The vertical singlet–triplet gap of chromone, by partitioning

Chromone, C₉H₆O₂, has the SMILES O=c1ccoc2ccccc12, whose order numbers its heavy atoms. It is held planar, with these (y, z) in Å: O1 (−2.20, 1.93), C2 (−1.02, 1.61), C3 (0.09, 2.57), C4 (1.37, 2.16), O5 (1.76, 0.87), C6 (0.80, −0.11), C7 (1.25, −1.44), C8 (0.32, −2.46), C9 (−1.06, −2.18), C10 (−1.49, −0.86), C11 (−0.57, 0.19). Hydrogens lie on the outer bisectors, with C–H = 1.09 Å. Ĥ is the Coulomb Hamiltonian of 8 of its 12 valence π electrons (68 electrons in all are frozen) in 8 orbitals: π₃² π₄² π₅² π₆² of Hartree–Fock (RHF) in 6-31G, and the lowest 4 of the 5 virtual π combinations closest to the STO-3G space. Its rounded integrals define a finite-basis problem, not the continuum one. Energies are in mEh, with totals counted from E(RHF) = −493.823 Eh. The Fock levels are π₃ −509, π₄ −388 (32% on C3), π₅ −361 (29% on C11), π₆ −336 (24% on C9), π₇ 140 (24% on C2), π₈ 194 (26% on C6), π₉ 227 and π₁₀ 346 (24% on C2). Percentages are uncertified weights of orbitals on atoms and, below, of vectors in excitations i → a of the RHF determinant (only the largest are listed). The active orbitals are then relaxed to minimize the mean energy of the two states below (CASSCF), and keep their names.

Bound G = E(triplet) − E(singlet) between the lowest states of each spin in these orbitals (labels in Cs), from growing sets of perturbatively selected configurations. Bounds are rounded outwards. Widths are taken from the printed bounds; other table entries, intermediate steps and diagnostics use unrounded values.

As an exception, the bounds on G come from the printed bounds on the two energies. The Ritz bound U is rounded up.

Each set starts from the heaviest configuration in its spin's lowest state, as found by an untimed diagonalization. The kept configurations give a Ritz bound U, with residual r. Replacing Ĥ's block among the others by anything smaller gives a lower bound, as a small Schur complement. Two choices are a flat floor q, and a scaled diagonal U + κ(D − U), with D each configuration's mean energy. The best q and κ are found from that whole block, and proved by Cholesky factorizations. For small r, the scaled bound is usually about U − e₂/κ, where e₂ = Σr²/(D − U) is the second-order correction.

The singlet (1764 ¹A′ states) starts from RHF's occupations. Its largest second-order terms are 4.54 (π₅ π₆ → π₇ π₈), 3.73 (π₅ π₆ → π₈ π₉) and 3.18 (π₆² → π₈²). With a residual norm of 234.64 and q = 105, the flat bound is 53.40 − √(51.60² + 234.64²) ≈ −186.9.
kept | ms | U | ‖r‖ | q | flat bound | e₂ | κ | scaled bound | state that limits κ
1 | 1600 | 1.9 | 235 | 105 | −186.9 | 70.8 | 0.20 | −166.6 | 20% π₆ → π₇
6 | 1500 | −9.7 | 221 | 107 | −182.0 | 58.7 | 0.22 | −158.0 | 21% π₆ → π₇
29 | 1400 | −39.6 | 181 | 115 | −173.5 | 34.3 | 0.28 | −137.8 | 20% π₅ → π₈
107 | 1400 | −73.9 | 98.1 | 194 | −121.0 | 7.22 | 0.46 | −92.8 | 22% π₆ → π₇
314 | 1500 | −79.7 | 68.5 | 373 | −92.6 | 2.96 | 0.51 | −86.4 | 1.6% π₃ π₄ π₆ → π₇ π₉ π₁₀
794 | 2800 | −82.86 | 29.4 | 467 | −84.73 | 0.507 | 0.63 | −83.75 | 2.7% π₃ π₄² → π₇ π₁₀²
With 314 kept, the scaled bound is 2.9 under the uncertified −83.461, and the flat one 9.1. Plain U − e₂ is no bound: with 1 kept it gives −68.9, above that −83.461.

The triplet (2352 ³A′ states) starts from π₅ → π₇. Left outside is a state that is 43% π₆ → π₈, too low for a useful κ. With a residual norm of 246.60 and q = 84, the flat bound is 172.31 − √(88.31² + 246.60²) ≈ −89.7.
kept | ms | U | ‖r‖ | q | flat bound | e₂ | κ | scaled bound | state that limits κ
1 | 2800 | 260.7 | 247 | 84 | −89.7 | – | – | – | 43% π₆ → π₈
7 | 2400 | 172.1 | 243 | 137 | −91.8 | – | – | – | 35% π₄ → π₇
33 | 4700 | 130.5 | 211 | 201 | −52.6 | 51.2 | 0.22 | −7.3 | 22% π₄ → π₇
131 | 3900 | 104.6 | 177 | 205 | −52.5 | 33.5 | 0.27 | 0.5 | 10% π₄ π₆ → π₇ π₈
401 | 3200 | 74.3 | 107 | 253 | −7.9 | 9.52 | 0.45 | 48.8 | 8.1% π₄ π₆ → π₈²
1058 | 6100 | 64.2 | 50.9 | 512 | 57.0 | 1.66 | 0.60 | 61.0 | 4.0% π₄ π₅² π₆ → π₇² π₈²
With 401 kept, the scaled bound is 13 under the uncertified 62.137, and the flat one 70. Plain U − e₂ is no bound: with 33 kept it gives 79.3, above that 62.137. Ignoring the signs outside the kept 401, as Gershgorin's discs do, would cut κ from 0.45 to −1.60.

Row by row, with the better lower bound, G lies in [−91.6, 427.3], [−82.1, 330.1], [32.3, 268.3], [74.4, 197.4], [128.5, 160.7] and [143.86, 147.95]. The last is [3.91, 4.03] eV, with a width of 2.8% of the uncertified |G| = 145.6 mEh. In this space the singlet is lower, as row 3 is the first to show.